Three lower bounds compared for a linear rotor in an axial field

(a) A linear rotor has H = L² + V with V = 6 cos²θ + cos³θ, in units of its rotational constant. E₀ is its lowest energy with L_z = 1. Bound E₀ by a solvable potential, by a factorization and by Temple's inequality.
(b) As in (a), with V = 6 cos²θ + 4 cos³θ.

Bounds are rounded outwards (lower ones down, upper ones up), and energy variances are rounded up. Gaps, percentages and ratios of misses come from the rounded numbers as printed.

(a) Writing ψ = f(θ) sin θ e^(iϕ) turns H into −∇² + V on f, where ∇²f = f″ + 3f′ cot θ, with weight sin³θ, and V gains the constant 2. With c = cos θ ∈ [−1, 1] and the constant 2 included, V = c³ + 6c² + 2.

Without V, level n is n(n + 3). Since
  V − 2 = c³ + 6c² = c²(c + 6) ≥ 0
min–max gives E₀ ≥ 2.

For real W(θ), integrating ‖f′ + Wf‖² by parts gives H = A†A + U, with A = d/dθ + W and U = V + div W − W², where div W = W′ + 3W cot θ. As A†A ≥ 0, E₀ ≥ inf U, and a number lies under U if the difference can be written with no negative term. With W = ac sin θ, U = a²c⁴ + c³ + (−a² + 5a + 6)c² + 2 − a, and inf U is largest near a = −0.961. For W = −(19c/20) sin θ,
  div W = 19/20 − 19c²/4 and W² = 361c²/400 − 361c⁴/400
  U = 361c⁴/400 + c³ + 139c²/400 + 59/20
  U − 59/20 = 361c⁴/400 + c³ + 139c²/400 = (361/400)c²(c + 200/361)² + 10179c²/144400 ≥ 0
so E₀ ≥ 59/20 = 2.95.

Let E₁ be the next level in this sector. Without V, level n is n(n + 3). Since
  V − 2 = c³ + 6c² = c²(c + 6) ≥ 0
min–max gives E₁ ≥ 4 + 2 = 6. If E₁ ≥ ρ, then (H − E₀)(H − ρ) ≥ 0, so a state of mean energy η < ρ and variance σ² gives Temple's bounds η − σ²/(ρ − η) ≤ E₀ ≤ η.

For f = 1 − c/20 − 9c²/20, (H − 3)f = −9c⁵/20 − 11c⁴/4 + 7c³/10 + 39c²/20 − 3c/20 − 1/10. Averaging over the normalized measure, ⟨cⁿ⁺²⟩/⟨cⁿ⟩ = (n + 1)/(n + 5) and odd moments vanish, so ⟨c²⟩ = 1/5, ⟨c⁴⟩ = 3/35, ⟨c⁶⟩ = 1/21, ⟨c⁸⟩ = 1/33 and ⟨c¹⁰⟩ = 3/143. Then
  ‖f‖² = ⟨81c⁴/400 + 9c³/200 − 359c²/400 − c/10 + 1⟩ = 243/14000 − 359/2000 + 1 = 1173/1400
  (f, (H − 3)f) = ⟨81c⁷/400 + 63c⁶/50 − 251c⁵/400 − 293c⁴/80 + 67c³/100 + 801c²/400 − 29c/200 − 1/10⟩ = 3/50 − 879/2800 + 801/2000 − 1/10 = 163/3500
  ‖(H − 3)f‖² = ⟨81c¹⁰/400 + 99c⁹/40 + 2773c⁸/400 − 1121c⁷/200 − 101c⁶/10 + 729c⁵/200 + 1657c⁴/400 − 29c³/40 − 147c²/400 + 3c/100 + 1/100⟩ = 243/57200 + 2773/13200 − 101/210 + 4971/14000 − 147/2000 + 1/100 = 3121/125125
so η = 3 + (163/3500)/(1173/1400) = 17921/5865 and σ² = (3121/125125)/(1173/1400) − (326/5865)² < 0.0267. Thus E₀ ≥ 17921/5865 − 0.0267/(6 − 17921/5865) > 3.0465.

So 3.0465 ≤ E₀ ≤ 3.0556, a gap of 0.30% of the height above the bottom of the well. Numerically (uncertified) E₀ ≈ 3.05451. On the same scale the lower bounds 2.0000, 2.9500 and 3.0465 miss it by 35%, 3.4% and 0.26%, and the upper by 0.036%. Here Temple's inequality comes 0.10451/0.00801 ≈ 13 times closer than the factorization.

(b) With c = cos θ ∈ [−1, 1] and the constant 2 included, V = 4c³ + 6c² + 2.

Without V, level n is n(n + 3). Since
  V − 2 = 4c³ + 6c² = c²(4c + 6) ≥ 0
min–max gives E₀ ≥ 2.

With W = (bc² + ac) sin θ, U = b²c⁶ + 2abc⁵ + (a² − b²)c⁴ + (−2ab + 6b + 4)c³ + (−a² + 5a + 6)c² − 2bc + 2 − a, and inf U is largest near a = −0.745 and b = −0.404. For W = (−c²/2 − 3c/4) sin θ,
  div W = −3c³ − 15c²/4 + c + 3/4 and W² = −c⁶/4 − 3c⁵/4 − 5c⁴/16 + 3c³/4 + 9c²/16
  U = c⁶/4 + 3c⁵/4 + 5c⁴/16 + c³/4 + 27c²/16 + c + 11/4
  U − 31/12 = (1/4)c⁴(c + 3/2)² + (c + 1/3)²[(c + 1)(2/3 − c/4) + 37/48] + (1/144 − c/216) ≥ 0
so E₀ ≥ 31/12 > 2.5833.

Without V, level n is n(n + 3). Since
  V − 2 = 4c³ + 6c² = c²(4c + 6) ≥ 0
min–max gives E₁ ≥ 4 + 2 = 6.

For f = 1 − c/4 − 5c²/12, (H − 3)f = −5c⁵/3 − 7c⁴/2 + 5c³/2 + 9c²/4 − 3c/4 − 1/6. Averaging over the normalized measure, ⟨cⁿ⁺²⟩/⟨cⁿ⟩ = (n + 1)/(n + 5) and odd moments vanish, so ⟨c²⟩ = 1/5, ⟨c⁴⟩ = 3/35, ⟨c⁶⟩ = 1/21, ⟨c⁸⟩ = 1/33 and ⟨c¹⁰⟩ = 3/143. Then
  ‖f‖² = ⟨25c⁴/144 + 5c³/24 − 37c²/48 − c/2 + 1⟩ = 5/336 − 37/240 + 1 = 241/280
  (f, (H − 3)f) = ⟨25c⁷/36 + 15c⁶/8 − 11c⁵/6 − 81c⁴/16 + 9c³/4 + 361c²/144 − 17c/24 − 1/6⟩ = 5/56 − 243/560 + 361/720 − 1/6 = −5/504
  ‖(H − 3)f‖² = ⟨25c¹⁰/9 + 35c⁹/3 + 47c⁸/12 − 25c⁷ − 7c⁶ + 307c⁵/18 + 119c⁴/48 − 101c³/24 − 3c²/16 + c/4 + 1/36⟩ = 25/429 + 47/396 − 1/3 + 17/80 − 3/80 + 1/36 = 2389/51480
so η = 3 + (−5/504)/(241/280) = 6482/2169 and σ² = (2389/51480)/(241/280) − (25/2169)² < 0.0538. Thus E₀ ≥ 6482/2169 − 0.0538/(6 − 6482/2169) > 2.9706.

So 2.9706 ≤ E₀ ≤ 2.9885, a gap of 0.60% of the height above the bottom of the well. Numerically (uncertified) E₀ ≈ 2.98609. On the same scale the lower bounds 2.0000, 2.5833 and 2.9706 miss it by 33%, 13% and 0.52%, and the upper by 0.081%. Here Temple's inequality comes 0.40279/0.01549 ≈ 26 times closer than the factorization.